One qubit and two modes with transverse and anisotropic coupling

With Pauli matrices X, Y, Z and untruncated oscillators a and b, in units of a's quantum,
H = 0.5Z + a†a + 1.5b†b + 0.8X(a + a†) + [(0.4X − 0.2iY)b† + h.c.].
Bound the ground energy E from below, by sums of squares and by constraints on the ground state's moments.

Bounds are rounded outwards (lower ones down, upper ones up). Gaps and percentages come from the printed numbers, unless stated otherwise.

H is real and commutes with Z(−1)^(a†a + b†b). A Ritz state with up to 10 quanta gives E ≤ −0.93598310, which is S ≈ 0.436 below the uncoupled level at −0.500. Dropping the squares A†A with A = 0.8X + a and 1.5A†A with A = (4/15)X − (2/15)iY + b leaves −58/75 + (59/150)Z, so E ≥ −1.1667, a gap of 0.53 S.

Any other squares A†A may be dropped too, if what remains acts on the qubit alone. Letting A combine a, a†, b, b† and qubit operators of the same symmetry gives −0.9905, closing 76% of that gap. Further terms in A, the best pair first:
Za and Za†: −0.9498, 94% closed (in their place, the pair with Zb would reach about −0.9835).
Zb and Zb†: −0.9487, 94% closed.

Pruned and rounded, such a certificate is H = R + Σ Qᵢⱼvᵢ†vⱼ, with Q positive semidefinite and given by its lower triangle:
v = (X, iY, a, a†, b, Za, Za†),
Q = [0.492; −0.277, 0.412; 0.342, −0.058, 0.472; 0.058, −0.058, 0, 0.028; 0.4, −0.2, 0, 0, 1.5; −0.058, 0.342, 0.027, 0, 0, 0.472; −0.058, 0.058, 0, −0.027, 0, 0, 0.028].
Expanding reproduces H's terms with oscillators, here up to adjoints:
Xa: 0.342 + 0.058 + 0.342 + 0.058 = 0.8
Xb: 0.4
iYb: 0.2
a†a: 0.472 + 0.028 + 0.472 + 0.028 = 1
b†b: 1.5
iYa: 0.058 − 0.058 + 0.058 − 0.058 = 0
Za†a: 2·0.027 − 2·0.027 = 0
What remains is R = −0.96, so E ≥ −0.96. This short version closes 90% of the first gap.

Allowing every A that is linear in the oscillators is the same as minimizing ⟨H⟩ over moments of degree 2 with all ⟨A†A⟩ ≥ 0, and gives −0.9487. An eigenstate also has ⟨[H, O]⟩ = 0, which that optimum violates. Of the most violated cases, these four gain most, with shares from unrounded bounds:
[H, Xa] = −0.8 − Xa + iYa + 0.4(Zab − Zb†a) has the mean 0.042. Imposed alone, it closes 11% of what is left.
[H, iYa] = −0.8Z + Xa − iYa − 1.6(Za² + Za†a) − 0.8(Zab + Zb†a) has the mean 0.041. Imposed alone, it closes 1.0% of what is left.
[H, Xb] = −0.4 − 0.2Z − 1.5Xb + iYb + 0.4(Zb² − Zb†b) has the mean 0.013. Imposed alone, it closes under 1% of what is left.
[H, iYb] = −0.2 − 0.4Z + Xb − 1.5iYb − 1.6(Zab + Za†b) − 0.8(Zb² + Zb†b) has the mean 0.014. Imposed alone, it closes under 1% of what is left.
A ground state has ⟨O†[H, O]⟩ ≥ 0 as well, since O cannot lower its energy. The cases that limit the fourth moments are
O = a²: ⟨1.6Xa†²a + 2a†²a²⟩ ≤ 0.
O = ab: ⟨0.4Xa†b†a − 0.2iYa†b†a + 0.8Xa†b†b + 2.5a†b†ab⟩ ≤ 0.
O = b²: ⟨0.8Xb†²b − 0.4iYb†²b + 3b†²b²⟩ ≤ 0.

In the table O runs over the products whose commutator fits the degree, and ⟨Oᵢ†[H, Oⱼ]⟩ is a positive matrix.
constraints | moments | lower bound | gap/S | time
degree 2: squares | 17 | −0.9487 | 0.029 | 10 ms
and [H, O] | 17 | −0.9439 | 0.018 | 10 ms
and O†[H, O] | 17 | −0.9439 | 0.018 | 20 ms
degree 4: squares alone | 75 | −0.9487 | 0.029 | 50 ms
and O†[H, O] for O = a², ab, b² | 75 | −0.93644 | 0.0010 | 40 ms
and [H, O] | 75 | −0.93617 | 4.3e-4 | 60 ms
and O†[H, O] | 75 | −0.93598312 | 4.6e-8 | 90 ms
Squares of degree 4 alone gain nothing, as their quartic terms cannot cancel. The solver's residuals are bounded with the ground state's ‖aᵏψ‖ ≤ 0.8ᵏ and ‖bᵏψ‖ ≤ 0.4ᵏ, which follow from taking those powers for O. Maximizing ⟨H⟩ under the last row's constraints gives E ≤ −0.9345 with no trial state.

With ⟨H⟩ held below the Ritz bound, the sixth row encloses these moments of the equal mixture of ground states:
moment | first row's optimum (uncertified) | proved
⟨Z⟩ | −0.583 | [−0.583, −0.581]
⟨Xa⟩ | −0.637 | [−0.6036, −0.6029]
⟨Xb⟩ | −0.178 | [−0.1711, −0.1708]
⟨iYb⟩ | 0.039 | [0.0358, 0.0361]
⟨a²⟩ | 0.509 | [0.4823, 0.4829]
⟨a†a⟩ | 0.431 | [0.3885, 0.3893]
⟨b†b⟩ | 0.038 | [0.0357, 0.0360]